Stability against breakup of charges (−1, +3, +1, −3) of masses (3, 1.5, 1.5, 1)

Four point charges move in continuous three-dimensional space, with H = Σ pᵢ²/2mᵢ + Σᵢ<ⱼ qᵢqⱼ/rᵢⱼ and ħ = 1. Particles 1 to 4 have charges −1, +3, +1, −3 and masses 3, 1.5, 1.5, 1. E is the bottom of the spectrum, at zero total momentum. Labels such as 12 name groups of particles. Is there a bound state, and by how much?

All bounds are rounded outwards (lower ones down, upper ones up). Percentages come from the printed numbers and, except the first trial function's, are rounded down.

By the HVZ theorem the continuum starts at the lowest breakup into two fragments. A trial energy proves binding only against lower bounds on those. A fragment with no attraction counts as 0, and a pair with attraction −g/r and ν = 1/mᵢ + 1/mⱼ has −g²/(2ν). Triples are bounded below by a verified local energy (Barta) or by their pairs. Upper bounds come from Gaussians or from their own breakups. Rounded outwards:
12: g = 3, ν = 1, energy −4.5
13: g = 1, ν = 1, energy −0.5
24: g = 9, ν = 5/3, energy −24.3
34: g = 3, ν = 5/3, energy −2.7
123: [−4.50516, −4.50000], not shown to be below its pair 12
124: [−24.34112, −24.30000], not shown to be below its pair 24
134: [−2.70364, −2.70000], not shown to be below its pair 34
234: [−24.34176, −24.30000], not shown to be below its pair 24

The breakups are:
fragments | their charges | energy
13 + 24 | 0, 0 | −24.8
234 + 1 | +1, −1 | [−24.34176, −24.30000]
124 + 3 | −1, +1 | [−24.34112, −24.30000]
12 + 34 | +2, −2 | −7.2
123 + 4 | +3, −3 | [−4.50516, −4.50000]
134 + 2 | −3, +3 | [−2.70364, −2.70000]
14 + 23 | −4, +4 | 0
The lowest is 13 + 24.

A first trial function is exp(−Σ aᵢⱼrᵢⱼ²), with a₁₂ = 0.017, a₁₃ = 0.28, a₂₄ = 8.2, a₃₄ = 0.0062 and the rest zero. Its kinetic energy is (3/2)Σaν ≈ (3/2)(0.017 × 1 + 0.28 × 1 + 8.2 × 5/3 + 0.0062 × 5/3) ≈ 20.96. Each ⟨1/r⟩ is √(8/(πΩ)), where Ω is the pair's resistance in a network of conductances aᵢⱼ: Ω₁₂ = 43.36, Ω₁₃ = 3.514, Ω₁₄ = 43.42, Ω₂₃ = 45.00, Ω₂₄ = 0.1219, Ω₃₄ = 45.05. The potential energy is −3 × 0.2423 − 0.8513 + 3 × 0.2422 + 3 × 0.2379 − 9 × 4.571 − 3 × 0.2378 ≈ −41.99. The total, about −21.03, is 15% short of −24.80000.

Sums of such Gaussians, with every aᵢⱼ locally optimized as a random search adds terms, under a growing cap on their widths, give in ball arithmetic the upper bounds U. Margins are relative, and rounded down.
Gaussians | U | margin below −24.80000 | seconds
1 | −21.048 | −15.2% | 0.05
3 | −24.575 | −0.908% | 0.2
8 | −24.772 | −0.113% | 0.5
20 | −24.79839 | −0.00650% | 1.3
60 | −24.79941 | −0.00238% | 2.7
200 | −24.79918 | −0.00331% | 12

The best U stays 5.9×10⁻⁴ above the fragments' upper bound, with ⟨r₃₄⟩ = 68 in the last trial state. So no binding is found, though these bounds don't exclude it. A separate splitting of H into triples gives E ≥ −24.866, so the binding energy is at most 0.0660.